Boundary terms in a cluster bound for the Hubbard model with correlated hopping on the square tube at n = 3/4

Spin-½ electrons move on an infinite one-dimensional lattice with sites A, B, C and D in each cell. Each cell's bonds, with the far end's cell offset in brackets, are of two types:
  α (legs): A–A(1), B–B(1), C–C(1), D–D(1), with t = 1, κ = 0.6
  β (rungs): A–B, A–D, B–C, C–D, with t = 2, κ = 1.2
Each site has four bonds.

  H = Σ_bonds [−t T_ij + κ(X_ij + X_ji)] + Σ_sites U d_i,

with T_ij = Σ_σ (c†_iσ c_jσ + h.c.), n_i = n_i↑ + n_i↓, d_i = n_i↑ n_i↓ and X_ij = Σ_σ (c†_iσ c_jσ + h.c.) n_i,−σ. Here U = 2. There are n = 3/4 electrons per site, or 3 per cell, and e is the ground-state energy per site.

Take the cluster A0 B0 C0 D0 A1, with sites numbered 1 to 5 in that order. Sites are named by position, so B1 is site B of cell 1. Which equalities between the means of equivalent operators raise its lower bound on e most, starting from equal weights?

Bounds are rounded outwards (lower ones down, upper ones up). Gaps and percentages come from the printed numbers.

Averaging a ground state over the lattice's symmetries keeps its energy and gives equivalent terms equal means. All sites are equivalent. So if a cluster operator h has the same total coefficient, for each type of term, as one cell of H − μ Σ n_i, then 4e − 3μ = ⟨h⟩, which is at least the lowest level λ of h over all sectors of particle number and Sᶻ. Each bound has its own best μ, and a cluster's means refer to a mixture of the lowest states of h with the right density. The cluster has the bonds α 15, β 12 14 23 34. Equal weights give
  h = −4 T_15 − 2(T_12 + T_14 + T_23 + T_34) + 1.6(d_1 + d_2 + d_3 + d_4 + d_5) + 2.4(X_15 + X_51) + 1.2(X_12 + X_14 + X_21 + X_23 + X_32 + X_34 + X_41 + X_43) − μ[0.8(n_1 + n_2 + n_3 + n_4 + n_5)],
and e ≥ −1.7841 at μ ≈ 2.11. The largest sector has 100 states. Some of the means that should agree are (uncertified)
  d_1 0.098, d_2 0.024, d_3 0.107, d_5 0.141;
  X_15 0.504, X_51 0.546;
  T_12 0.533, T_23 1.012;
  X_12 0.142, X_21 −0.008, X_23 0.170, X_32 0.357;
  n_1 0.745, n_2 0.669, n_3 0.800, n_5 0.867.

Upper bounds come from trial states. Uncorrelated sites, filled at random so as to minimize just the on-site terms, have energy 0. A Hartree–Fock state in a doubled cell (local spins up to 0.30, hardly any net spin) gives e ≤ −1.1339. Matrix-product states of bond dimension 16, 40 and 100 give e ≤ −1.2237, −1.2566 and −1.2710. A gap is the distance from a lower bound to −1.2710, relative to the energy 1.2710 gained over the uncorrelated sites.

If operators F and G are equivalent in the lattice, a multiple of F − G may be added to h, and the best one forces ⟨F⟩ = ⟨G⟩. Below, operators are averaged over the permutations generated by (2 4). We write S_i for the spin at i and S_ij = ½ c†_i σ c_j + h.c. (σ being the Pauli matrices). For the five types of operator whose means disagree most, among simple ones on up to three orbitals, imposing just the most violated relation gives
  T_24 − T_13, with mean 0.868: e ≥ −1.7706;
  n_1 T_24 − n_2 T_13, with mean 0.833: e ≥ −1.7706;
  n_1 T_23 − n_2 T_14, with mean 0.492: e ≥ −1.7709;
  T_23 − T_12, with mean 0.479: e ≥ −1.7642;
  X_32 − X_21, with mean 0.365: e ≥ −1.7708.
Each step below makes such trials and keeps the best, reoptimizing all coefficients. An arrow is a translation, and ~ another symmetry.
step | F | G | their sites | ⟨F⟩, ⟨G⟩ before | both after | lower bound | its rise as a share of the starting gap
1 | T_23 | T_12 | B0 C0 ~ A0 B0 | 1.012, 0.533 | 0.692 | −1.7642 | 3.9%
2 | n_2 | n_1 | B0 ~ A0 | 0.826, 0.605 | 0.750 | −1.7574 | 1.3%
3 | S_1·S_24 | S_3·S_24 | A0 B0 D0 ~ C0 B0 D0 | −0.123, −0.206 | −0.144 | −1.7480 | 1.8%
4 | X_12 | X_21 | A0 B0 ~ B0 A0 | 0.239, 0.143 | 0.215 | −1.7382 | 1.9%
5 | X_24 | X_13 | B0 D0 ~ A0 C0 | 0.110, 0.021 | 0.073 | −1.7344 | 0.7%
6 | X_12 | X_32 | A0 B0 ~ C0 B0 | 0.220, 0.125 | 0.195 | −1.7279 | 1.3%
7 | X_32 | X_23 | C0 B0 ~ B0 C0 | 0.195, 0.081 | 0.195 | −1.7207 | 1.4%
8 | S_2·S_14 | S_3·S_12 | B0 A0 D0 ~ C0 A0 B0 | 0.0003, −0.119 | −0.088 | −1.7133 | 1.4%
9 | n_3 | n_2 | C0 ~ B0 | 0.787, 0.726 | 0.741 | −1.7088 | 0.9%

At step 4 the largest mismatch, 0.107 between X_15 and X_51, would have gained 0.0032, against 0.0098 for the one kept. Steps 3, 5 and 8 bring in operators that h did not contain. Rounded to three decimals, the final certificate, at μ = 2.022, adds to h
  1.674(T_23 − T_12) + 1.604(n_2 − n_1) + 0.181(S_1·S_24 − S_3·S_24) + 0.438(X_12 − X_21) + 0.642(X_24 − X_13) + 2.563(X_12 − X_32) + 1.217(X_32 − X_23) + 0.272(S_2·S_14 − S_3·S_12) + 0.653(n_3 − n_2).
With 0, 1, 2, … electrons the lowest levels are about 0.00, −8.12, −11.70, −12.901, −12.901, −12.901, −12.858, −12.34, −11.70, −9.87, −8.18. The proved minimum gives e ≥ [−12.9013 + 2.022 × 3]/4 ≥ −1.7089. A separate certificate, not shown, has less rounded coefficients, and its own minimum over all particle numbers gives −1.7088.

Optimizing the weights of H's terms imposes 11 relations and gives −1.6935. Whole families, with P_ij = c†_i↑ c†_i↓ c_j↓ c_j↑ + h.c., Y_ij = Σ_σ (c†_iσ c_jσ + h.c.)(n_i,−σ − n_j,−σ)² and R_kij = c†_k↑ c†_k↓ (c_i↓ c_j↑ + c_j↓ c_i↑) + h.c., add to that:
family | more relations | lower bound | share of that gap closed
+ X_ij | 4 | −1.6852 | 2.0%
+ n_k S_i·S_j | 5 | −1.6854 | 1.9%
+ S_k·S_ij | 5 | −1.6860 | 1.8%
+ R_kij | 5 | −1.6864 | 1.7%
+ S_i·S_j | 2 | −1.6889 | 1.1%
+ n_k T_ij | 5 | −1.6890 | 1.1%
+ Y_ij | 2 | −1.6899 | 0.9%
+ d_k T_ij | 5 | −1.6901 | 0.8%
+ n_i n_j | 2 | −1.6902 | 0.8%
+ d_k S_i·S_j | 5 | −1.6904 | 0.7%
+ T_ij | 1 | −1.6907 | 0.7%
+ n_i d_j | 8 | −1.6913 | 0.5%
+ n_k n_i n_j | 2 | −1.6920 | 0.4%
+ P_ij | 2 | −1.6929 | 0.1%
+ the families on up to two orbitals together | 23 | −1.6808 | 3.0%
+ the families on up to three orbitals together | 55 | −1.6689 | 5.8%
The first eight families' largest mismatches at the optimized weights are X_24 0.118 against X_13 −0.012; n_2 S_3·S_4 −0.012 against n_3 S_1·S_2 −0.064; S_3·S_12 −0.045 against S_2·S_34 −0.123; R_234 0.055 against R_312 −0.004; S_1·S_3 −0.019 against S_2·S_4 −0.069; n_1 T_24 0.146 against n_2 T_13 −0.093; Y_24 0.172 against Y_13 0.014; d_3 T_24 0.028 against d_2 T_13 −0.004.
The family d_i d_j, with two relations, gains next to nothing alone and has no row. The last row took 1 s from a warm start, and the nine chosen relations reach 65% of its gain over their starting point.

The gap 0.3979 of the best bound splits among the terms of H by the difference of their uncertified means:
term | coefficient per site | mean in the bound | in the best trial state | part of the gap
d_i | 2 | 0.05887 | 0.05455 | −0.0086
T_ij on α bonds | −1 | 1.12504 | 0.36961 | 0.7554
X_ij on α bonds | 1.2 | 0.34318 | 0.09016 | −0.3036
T_ij on β bonds | −2 | 0.77977 | 0.84465 | −0.1298
X_ij on β bonds | 2.4 | 0.20259 | 0.23773 | 0.0843
These approximate parts add up to 0.3977.

Result: −1.6689 ≤ e ≤ −1.2710, a gap of 31%. The lower bound comes from adding the families on up to three orbitals together, by a separate certificate that is not shown. The best mean-field energy found, −1.1339, is too high by 0.1371 to 0.5350.